Quantum Max Cut on a graph with 10 vertices and 20 edges

On 10 qubits, hᵢⱼ = (1 − SWAPᵢⱼ)/2 projects on a singlet. Bound the top eigenvalue λ of Σ hᵢⱼ over the 20 edges 1–2, 1–5, 1–10, 2–3, 2–8, 3–4, 3–9, 4–5, 4–7, 5–6, 6–7, 6–8, 6–9, 6–10, 7–8, 7–9, 7–10, 8–9, 8–10, 9–10.

Bounds are rounded outwards (lower ones down, upper ones up). Percentages come from the printed bounds, and the share of λ that the matching achieves is rounded down.

Any state's score bounds λ from below. A maximum cut, {1,4,6,8,9} | {2,3,5,7,10}, misses 2–3, 6–8, 6–9, 7–10, 8–9, and scores 15/2 as a product state. Singlets on the matching 1–10, 2–8, 3–9, 4–7, 5–6 leave 1/4 on the other edges, and score 5 + 15/4 = 8.75.

From above, a star of d edges has Σh ≤ (d+1)/2, so the positive parts of 2⟨h⟩ − 1 form a fractional matching. Its dual, yᵢ + yⱼ ≥ 1 with y = 1/2 on every vertex, gives λ ≤ (20 + 5)/2 = 12.5.

Squares of Hermitian operators are nonnegative, and expand by h² = h and {hᵢⱼ, hᵢₖ} = (hᵢⱼ + hᵢₖ − hⱼₖ)/2. Images are under the 10 symmetries generated by (1 3)(4 5)(6 7)(9 10) and (1 4)(2 3)(7 10)(8 9).
  (7 − 3(h₁,₂ + h₁,₅) − 4h₁,₁₀)² = 49 − 22.5(h₁,₂ + h₁,₅) − 28h₁,₁₀ − 4.5h₂,₅ − 6(h₂,₁₀ + h₅,₁₀), weight 1, 5 images
  (5 − 2(h₁,₁₀ + h₆,₁₀ + h₇,₁₀ + h₈,₁₀ + h₉,₁₀))² = 25 − 8(h₁,₁₀ + h₆,₁₀ + h₇,₁₀ + h₈,₁₀ + h₉,₁₀) − 2(h₁,₆ + h₁,₇ + h₁,₈ + h₁,₉ + h₆,₇ + h₆,₈ + h₆,₉ + h₇,₈ + h₇,₉ + h₈,₉), weight 2, 5 images
The weighted sum is ≥ 0, with constant 5×49 + 5×2×25 = 495. Dropping non-edges, each coefficient of −h should reach 44:
  1–2, 1–5, 2–3, 3–4, 4–5: 2×22.5 = 45
  1–10, 2–8, 3–9, 4–7, 5–6: 28 + 2×8 = 44
  6–7, 6–10, 7–9, 8–9, 8–10: 3×2×2 + 2×2×8 = 44
  6–8, 6–9, 7–8, 7–10, 9–10: 3×2×2 + 2×2×8 = 44
So λ ≤ 495/44 = 11.25.

Diagonalization certifies 10.36706 ≤ λ ≤ 10.36707. Measured from the lower end, the stars are 21% off and these squares 8.5%. At level k of a hierarchy, a semidefinite program finds the best sum of squares of degree-k polynomials in Paulis or swaps:
  Pauli level 1 (7 moments): λ ≤ 13.6589, 32% off
  swap level 1 (81 moments): λ ≤ 10.5128, 1.4% off
  Pauli level 2 (81 moments, 0.1 s): λ ≤ 10.4221, 0.53% off
  swap level 1 plus products of two edges (383 moments, 0.7 s): λ ≤ 10.36707, <0.001% off

Uncertified ⟨h⟩ at swap level 1 (in brackets, the top eigenstate), for one edge of each symmetry class: 0.58 (0.54) on 1–2, 0.74 (0.79) on 1–10, 0.58 (0.54) on 6–7, 0.20 (0.21) on 6–8.

Total spin 5 scores 0. For each lower total spin S, the top eigenvalue, and its bound from swap level 1 with ⟨hS²⟩ = S(S+1)⟨h⟩ imposed:
  S = 4, irrep [9,1], dimension 10 − 1 = 9: x/2 ≈ 3.262, where x⁴ − 19x³ + 129x² − 365x + 355 = 0; bound 3.417
  S = 3, irrep [8,2], dimension 45 − 10 = 35: 5.993; bound 6.285
  S = 2, irrep [7,3], dimension 120 − 45 = 75: 8.037; bound 8.418
  S = 1, irrep [6,4], dimension 210 − 120 = 90: 9.495; bound 9.819
  S = 0, irrep [5,5], dimension 252 − 210 = 42: 10.367; bound 10.513
Only S = 0 has a bound reaching λ.

By the printed squares alone, the matching achieves 8.75/11.25 ≥ 77.7% of λ.